Necessary and sufficient conditions for the well e^(−r) + e^(−5r) to bind

In the continuum in three dimensions, H = −∇² − g v(r) (ħ = 1, mass ½), with v(r) = e^(−r) + e^(−5r). For angular momenta ℓ = 0, 1, 2, 3, 6, 7 and 8, bound the coupling at which the first bound state appears.

Bounds and their coefficients are rounded outwards (lower bounds down, sufficient couplings up). The table of lower bounds and the errors come from the printed numbers.

With t = ln r and λ = ℓ + ½, a sector binds exactly when some w(t), which stands for √r times the radial function, has ∫(w′² + λ²w²) dt < g∫q w² dt, where q = r²v. Hölder's inequality and the sharp Sobolev inequality on the line then require g^p I(p) ≥ C(2λ)^(2p−1), with I(p) = ∫q^p dt and C = p^p Γ(p)²/((p − 1)^(p−1) Γ(2p)) (Glaser–Martin–Grosse–Thirring). p = 1 is Bargmann's condition.

I(1) = ∫ [r e^(−r) + r e^(−5r)] dr = 1 + 1/25 = 26/25 = 1.04, so g ≥ 25λ/13
I(5/4) = ∫ r^(3/2) (e^(−r) + e^(−5r))^(5/4) dr ≈ 0.788001, so g ≥ 3.1199λ^(6/5)
I(3/2) = ∫ r²(e^(−r) + e^(−5r))^(3/2) dr ≈ 0.611455, so g ≥ 3.5449λ^(4/3)
I(2) = ∫ [r³e^(−2r) + 2r³e^(−6r) + r³e^(−10r)] dr = 3/8 + 1/108 + 3/5000 = 12989/33750 ≈ 0.384859, so g ≥ 3.7226λ^(3/2)
I(3) = ∫ [r⁵e^(−3r) + 3r⁵e^(−7r) + 3r⁵e^(−11r) + r⁵e^(−15r)] dr = 40/243 + 360/117649 + 360/1771561 + 8/759375 ≈ 0.167883, so g ≥ 3.5003λ^(5/3)
I(4) = ∫ [r⁷e^(−4r) + 4r⁷e^(−8r) + 6r⁷e^(−12r) + 4r⁷e^(−16r) + r⁷e^(−20r)] dr ≈ 0.0781811, so g ≥ 3.2449λ^(7/4)
I(6) = ∫ [r¹¹e^(−6r) + 6r¹¹e^(−10r) + 15r¹¹e^(−14r) + 20r¹¹e^(−18r) + 15r¹¹e^(−22r) + 6r¹¹e^(−26r) + r¹¹e^(−30r)] dr ≈ 0.0185883, so g ≥ 2.8988λ^(11/6)
p → ∞ is Hardy's bound. q peaks at r ≈ 2.00, where dq/dr = −r(r − 2)e^(−r) − r(5r − 2)e^(−5r) vanishes, and q ≤ 0.54153 gives g ≥ 1.8466λ².

The resulting lower bounds on g are:
ℓ | p = 1 | 5/4 | 3/2 | 2 | 3 | 4 | 6 | ∞
0 | 0.961 | 1.358 | 1.4067 | 1.31 | 1.10 | 0.964 | 0.813 | 0.461
1 | 2.88 | 5.07 | 6.08 | 6.83 | 6.88 | 6.59 | 6.09 | 4.15
2 | 4.80 | 9.36 | 12.0 | 14.7 | 16.11 | 16.12 | 15.55 | 11.5
3 | 6.73 | 14.0 | 18.8 | 24.3 | 28.24 | 29.06 | 28.81 | 22.6
6 | 12.5 | 29.4 | 43.0 | 61.6 | 79.2 | 85.8 | 89.65 | 78.0
7 | 14.4 | 35.0 | 52.0 | 76.4 | 100 | 110.2 | 116.5 | 103
8 | 16.3 | 40.6 | 61.4 | 92.2 | 123 | 137 | 146.6 | 133

As v never rises, the s wave also needs √g ∫√v dr ≥ π/2 (Calogero–Cohn), and ∫√v dr ≈ 2.09987 gives g ≥ 0.55. Martin's s-wave condition is g² ∫v dr ∫r²v dr ≥ 1. Here ∫v dr = 1 + 1/5 = 6/5 = 1.2 and ∫r²v dr = 2 + 2/125 = 252/125 = 2.016, so g ≥ 0.64.

Any trial w gives a sufficient coupling, the left side's integral over the right's. Calogero's has a kink at r = R, and the Sobolev optimizers are smooth.
ℓ = 0: √min(r/R, R/r) with R = 1.8 gives 1/0.60573, or 1.66. √sech(ln(r/1.6)) gives (3π/8)/0.830195, or 1.4191.
ℓ = 1: min(r/R, R/r)^(3/2) with R = 1.9 gives 3/0.30978, or 9.69. sech²(3 ln(r/1.7)/4) gives (24/5)/0.679173, or 7.068.
ℓ = 2: min(r/R, R/r)^(5/2) with R = 1.9 gives 5/0.20246, or 24.7. sech²(5 ln(r/1.9)/4) gives 8/0.490715, or 16.303.
ℓ = 3: min(r/R, R/r)^(7/2) with R = 1.9 gives 7/0.14897, or 47.0. sech³(7 ln(r/1.9)/6) gives (64/5)/0.438085, or 29.219.
ℓ = 6: min(r/R, R/r)^(13/2) with R = 2 gives 13/0.082364, or 157.9. sech⁸(13 ln(r/1.9)/16) gives (32768/935)/0.387856, or 90.36.
ℓ = 7: min(r/R, R/r)^(15/2) with R = 2 gives 15/0.071582, or 210. sech⁸(15 ln(r/1.9)/16) gives (98304/2431)/0.343081, or 117.867.
ℓ = 8: min(r/R, R/r)^(17/2) with R = 2 gives 17/0.063280, or 269. sech⁸(17 ln(r/1.9)/16) gives (32768/715)/0.3070234, or 149.27.

A validated node count gives the true thresholds, and relative errors are measured from the middle of its interval. The table has them for the better upper bound and for the best finite p above. Its last columns share out the latter's loss, unless that is negligible, between the two inequalities, in the true state (uncertified).
ℓ | between | upper bound's error | p | its error | Hölder's share | Sobolev's
0 | 1.41678 and 1.41679 | 0.16% | 3/2 | 0.71% | 85% | 15%
1 | 6.9905 and 6.9906 | 1.1% | 3 | 1.6% | 64% | 36%
2 | 16.2358 and 16.2359 | 0.41% | 4 | 0.71% | 62% | 38%
3 | 29.1647 and 29.1648 | 0.19% | 4 | 0.36% | 66% | 34%
6 | 90.090 and 90.091 | 0.30% | 6 | 0.49% | 57% | 43%
7 | 117.7834 and 117.7835 | 0.071% | 6 | 1.1% | 55% | 45%
8 | 149.168 and 149.169 | 0.068% | 6 | 1.7% | 54% | 46%